Γ₈⊗(e + t₂) Jahn–Teller model with anharmonicity: sixth level of a sector

An electronic quartet is coupled to five degenerate vibrations aᵢ through Hermitian 4×4 matrices with ΓᵢΓₖ + ΓₖΓᵢ = 2δᵢₖ. Their number of quanta, N = Σaᵢ†aᵢ, has no cut-off, and in units of one quantum
H = N + 0.2N(N − 1) + 0.2ΣᵢΓᵢ(aᵢ + aᵢ†).
Enclose the sixth-lowest eigenvalue E among the states that H connects to a state with no quanta.

Bounds are rounded outwards (lower ones down, upper ones up). Gaps and percentage errors come from the printed numbers.

With A = ΣΓᵢaᵢ, anticommutation gives AA† + A†A = 2N + 5. So repeated A† generates a chain from N = 0, along which A†A takes the values 0, 5, 2, 7, 4, …. In this chain d(n) = ⟨n|H|n⟩ and β(n) = ⟨n−1|H|n⟩², counting sites from 0.
d(2j) = 2j + 0.2(2j)(2j−1) = 0.8j² + 1.6j, β(2j) = 0.04(2j).
d(2j+1) = (2j+1) + 0.2(2j+1)(2j) = 0.8j² + 2.4j + 1, β(2j+1) = 0.04(2j+5).
Thus d = 0, 1, 2.4, 4.2, 6.4, 9, 12, 15.4, … and β = 0, 0.2, 0.08, 0.28, 0.16, 0.36, 0.24, 0.44, ….

For any weight q > 0, a link can lower the energy by at most qψ(n)² + (β/q)ψ(n−1)², by a completed square. So H ≥ diag R, with R(n) = d(n) − q(n) − β(n+1)/q(n+1) and q(0) = 0. For the tail, q(2j) = 0.4(2j) and q(2j+1) = 0.4(2j+5) give
R(2j) = 0.8j² + 1.6j − 0.4(2j) − 0.1 = 0.8j² + 0.8j − 0.1,
R(2j+1) = 0.8j² + 2.4j + 1 − 0.4(2j+5) − 0.1 = 0.8j² + 1.6j − 1.1.
Beyond site 8, R(n) ≥ R(9) = 18.1 ≥ x = 9.053, so there the pivots of H − x, eliminated inwards by p(n) = d(n) − x − β(n+1)/p(n+1), are at least q(n). From q(9) = 5.2, rounding down:
p(8): 10.147 − 0.52/5.2 → 10.047
p(7): 6.347 − 0.32/10.047 → 6.315
p(6): 2.947 − 0.44/6.315 → 2.877
p(5): −0.053 − 0.24/2.877 → −0.137
p(4): −2.653 + 0.36/0.137 → −0.026
p(3): −4.853 + 0.16/0.026 → 1.3
p(2): −6.653 − 0.28/1.3 → −6.869
p(1): −8.053 + 0.08/6.869 → −8.042
p(0): −9.053 + 0.2/8.042 → −9.029
With five negative pivots, Sylvester's law of inertia allows at most five levels below x, so E ≥ 9.053.

Cutting the chain after site 8 can only raise each level (Ritz). At x = 9.055, rounding up:
p(8): 10.145 → 10.145
p(7): 6.345 − 0.32/10.145 → 6.314
p(6): 2.945 − 0.44/6.314 → 2.876
p(5): −0.055 − 0.24/2.876 → −0.138
p(4): −2.655 + 0.36/0.138 → −0.046
p(3): −4.855 + 0.16/0.046 → −1.376
p(2): −6.655 + 0.28/1.376 → −6.451
p(1): −8.055 + 0.08/6.451 → −8.042
p(0): −9.055 + 0.2/8.042 → −9.03
Six are negative, so E < 9.055.

Likewise, with more digits and enough sites to converge, for levels 1 to 7:
level | uncoupled | lower | upper
1 | 0 | −0.1750 | −0.1749
2 | 1 | 1.1128 | 1.1129
3 | 2.4 | 2.3135 | 2.3136
4 | 4.2 | 4.2734 | 4.2735
5 | 6.4 | 6.3398 | 6.3399
6 | 9 | 9.0539 | 9.0540
7 | 12 | 11.9537 | 11.9538
Levels 2 and 3 stay at least 1.20 apart.

Levels 5 to 7 have the mean spacing D ≈ 2.81. Each row is a separate certificate, whose pivots keep more digits than the worked ones.
last site kept | lower (pivots) | upper (chain cut there) | gap/D | time
5 | 9.038 | 9.134 | 0.034 | 4 ms
6 | 9.0531 | 9.0558 | 9.6e-4 | 4 ms
7 | 9.053910 | 9.053941 | 1.1e-5 | 4 ms
8 | 9.053930904 | 9.053930997 | 3.3e-8 | 4 ms

The uncertified eigenvector's largest weights are 92.4% on site 5, 4.8% on site 4 and 2.7% on site 6, with ⟨N⟩ ≈ 4.98. Second-order perturbation theory about site 5 gives 9 + 0.36/2.6 − 0.24/3 ≈ 9.0585, which is too high by 0.16% of D.